Sums of squares for the ferromagnetic Ising chain in a tilted field

Each site n ∈ ℤ has a spin ½, with Pauli matrices Xₙ, Yₙ, Zₙ, and

H = Σₙ [−XₙXₙ₊₁ − 2 Zₙ − Xₙ].

Bound the ground-state energy per site, e, by writing H as a constant plus squares.

Bounds are rounded outwards (lower ones down, upper ones up). Gaps come from the printed numbers.

Term by term, e ≥ −4. Anticommuting terms do better: (−X₁X₂ − 2Z₁)² = 5, which leaves −X₁, so e ≥ −√5 − 1 ≥ −3.237.

A square A†A has a nonnegative mean, and a Pauli string's lies in [−1, 1]. Write ≃ for equality once summed over translates.
A = 4 − 12X₂ − 9iY₂ + 4X₃ + 2Z₃ + 2iX₁Y₂ has A†A = 265 − 36X₁ − 96X₂ − 216Z₂ + 32X₃ + 16Z₃ + 48X₁Z₂ − 96X₂X₃ − 48X₂Z₃ ≃ 265 − 100X₁ − 200Z₁ − 96X₁X₂.
The summand of H is then ≃ 0.01 A†A − 2.65 − 0.04 X₁X₂, so e ≥ −2.65 − 0.04 = −2.69.

A better choice:
B = 5 + X₁ − 11X₂ − 8iY₂ + 3X₃ + Z₃ + iX₁Y₂ has B†B = 222 − 6X₁ − 110X₂ − 176Z₂ + 30X₃ + 10Z₃ − 22X₁X₂ + 22X₁Z₂ − 66X₂X₃ − 22X₂Z₃ + 6X₁X₃ + 2X₁Z₃ ≃ 222 − 86X₁ − 166Z₁ − 88X₁X₂ + 6X₁X₃ + 2X₁Z₃.
C = 12 + 2X₁ − iY₂ − 8X₃ − 9Z₃ + 2iY₂X₃ − 3X₁X₃ has C†C = 307 + 96X₁ − 208X₃ − 216Z₃ + 36Y₂Y₃ − 104X₁X₃ − 36X₁Z₃ ≃ 307 − 112X₁ − 216Z₁ + 36Y₁Y₂ − 104X₁X₃ − 36X₁Z₃.
D = 1 − Z₂ − 2X₁X₂ − iY₁X₂ has D†D = 7 − 4Z₁ − 2Z₂ − 4X₁X₂ − 2Y₁Y₂ ≃ 7 − 6Z₁ − 4X₁X₂ − 2Y₁Y₂.
The summand of H is then ≃ 0.01083 B†B + 0.00061 C†C + 0.012 D†D − 2.67553 − 0.0003 X₁ + 0.00154 Z₁ + 0.00104 X₁X₂ + 0.00204 Y₁Y₂ − 0.00154 X₁X₃ + 0.0003 X₁Z₃, so e ≥ −2.68229, after subtracting the sizes of the leftover strings.

Matrix-product states of bond dimension χ give e ≤ −2.655144 (χ = 2 to 32). From its unrounded means, the best has ⟨B†B⟩ = 0.72, ⟨C†C⟩ = 2.9 and ⟨D†D⟩ = 0.865. With their weights these contribute 0.0078 + 0.0018 + 0.0104 = 0.0200 to its excess of about 0.0271 over −2.68229, and the leftover strings the rest. The best product state found has −2.640314, which puts the correlation energy at about 0.014830. Gaps to −2.655144 below are fractions of that.

A semidefinite program finds the best squares built from all strings, of limited length, in a window of sites, with leftover terms of H bounded by their size:

most factors | most sites spanned | window | strings | e ≥ | gap | time
1 | 1 | 4 | 13 | −2.6597 | 31% | 0.01 s
1 | 1 | 12 | 37 | −2.6595 | 29% | 0.02 s
2 | 2 | 4 | 40 | −2.65543 | 1.9% | 0.02 s
2 | 2 | 10 | 112 | −2.655147 | 0.020% | 0.3 s

So −2.655147 ≤ e ≤ −2.655144. The lower bound comes from the row (2, 2, 10), by a separate certificate that is not printed. The row (2, 2, 10) falls from −2.655147 to −2.655172 when the squares may not use Yₙ anywhere and −2.655158 without Xₙ. Dropping the identity, Zₙ, XₙXₙ₊₁, YₙXₙ₊₁, XₙYₙ₊₁ or ZₙXₙ₊₁ alone costs at most 0.000006. Other strings, which it uses no more than these, were not tested.

uncertified mean | best row's optimum | trial state
XₙXₙ₊₁ | 0.623 | 0.623
Zₙ | 0.633 | 0.633
Xₙ | 0.765 | 0.765
YₙYₙ₊₁ | −0.078 | −0.078
XₙXₙ₊₂ | 0.591 | 0.591
XₙZₙ₊₂ | 0.480 | 0.480